Delsarte–Yudin bounds for 130 pure states on ℂP⁴ with the Coulomb repulsion 1/r

N = 130 pure states of a system with 5 levels act as classical particles. Unit vectors x and y have the distance r = √(1 − |⟨x,y⟩|²). The energy E sums 1/r over all 8385 pairs, and E₀ is its minimum.

Bounds are rounded outwards (lower ones down, upper ones up). Gaps come from the printed bounds, and shares of the gap are rounded so that they add up.

With t = |⟨x,y⟩|², a pair has f(t) = 1/(1 − t)^(1/2). The zonal polynomials of ℂP⁴ are P₁ = (5t − 1)/4, P₂ = (21t² − 12t + 1)/10, P₃ = (84t³ − 84t² + 21t − 1)/20, P₄ = (330t⁴ − 480t³ + 216t² − 32t + 1)/35, … By the addition theorem, each structure factor S_k = 1 + (1/65) Σ_pairs P_k(t) is a sum of squares. For h = Σ c_k P_k,
E = 8450 c₀ − 65 h(1) + Σ_pairs (f − h) + 65 Σ_(k≥1) c_k S_k,
so E₀ ≥ 8450 c₀ − 65 h(1) if h ≤ f and c₁, c₂, … ≥ 0.

Where should h touch f? The uniform moments are ⟨t^j⟩ = 1/5, 1/15, 1/35, 1/70, … If S₁ to S_m vanished, a particle's 129 partners would have Σ t^j = 130⟨t^j⟩ − 1 = 25, 23/3, 19/7, 6/7, … up to j = m. Rule m, the Gauss or Radau quadrature for these sums, puts w partners at each root t of a polynomial. As f's derivatives are nonnegative, its Hermite interpolant there is an h ≤ f. Each has c_k ≥ 0, and proves E₀ ≥ 65 Σ w f. The last column is the rule's own 1 + Σ w P_(m+1)(t), which no real configuration can make negative. All entries are calculated from the unrounded t and w.
m | polynomial | t (w) | f(t) | lower bound | S_(m+1)
1 | 129t − 25 | 0.194 (129) | 1.114 | 9338 | −5.9
2 | t(75t − 23) | 0 (47.48), 0.307 (81.52) | 1.000, 1.201 | 9449.8 | −1.5
3 | 441t² − 192t + 11 | 0.068 (74.78), 0.368 (54.22) | 1.036, 1.257 | 9465.90 | 1.3
At m = 4, the rule has a root outside (0, 1). Rule 3 has S₅ = 1.7, S₆ = 0.24, S₇ = 1.3, S₈ = 1.1, S₉ = 0.89, and nothing negative up to k = 16, so by duality those degrees add nothing.

For an explicit h of degree 3, round the nodes to 0.05, 0.05, 0.35, 0.35 (doubled where h is tangent). Calculated unrounded and shown to 6 decimals, f's divided differences are
order 0: 1.025978, 1.025978, 1.240347, 1.240347
order 1: 0.539989, 0.714563, 0.954113
order 2: 0.581916, 0.7985
order 3: 0.721948
h = 1.025978 + 0.539989(t − 0.05) + 0.581916(t − 0.05)² + 0.721948(t − 0.05)²(t − 0.35)
= 0.999802 + 0.50887t + 0.257039t² + 0.721948t³
= 1.139339 + 0.710243 P₁ + 0.466184 P₂ + 0.171892 P₃.
Here f − h = (t − 0.05)²(t − 0.35)² f⁽⁴⁾(ξ)/24 ≥ 0, h(1) = 2.48766 and E₀ ≥ 9465.7.

The best of 249 numerical descents has, numerically, 130 inequivalent sites, with t from 1×10⁻⁵ to 0.502. Its verified energy gives 9465.90 ≤ E₀ ≤ 9468.17. Random positions average 9582.9, so the correlation energy (the amount that the upper bound saves) is 114.7. Relative to the correlation energy, the gap is 113% at degree 1, 16% at 2 and 2.0% at 3.

Of the remaining gap of 2.27, Σ (f − h) supplies 89.5% (all shares are uncertified, and from unrounded values). Here the trial's pairs are assigned to the relaxed optimum's nearest shell in t:
r | partners, relaxed | partners, trial | share of gap
0.795 | 54.2 | 53.43 | 53.4%
0.965 | 74.8 | 75.57 | 36.1%
The S_k supply 10.5%. Forbidding P_k at degree 3 adds the last column to the relative gap. A 0 means zero within the solvers' tolerance.
k | c_k | relaxed S_k | trial S_k | share of gap | loss
1 | 0.714 | 0 | 2.6×10⁻⁶ | under 0.1% | 754%
2 | 0.478 | 0 | 0.00046 | 0.6% | 111%
3 | 0.186 | 0 | 0.018 | 9.9% | 14%

No slack term can exceed the gap, so a ground state has every r ≥ 0.21 (by interval bounds on the last f − h; the trial's least is 0.706) and S₁ ≤ 2.27/(65c₁) ≤ 0.049.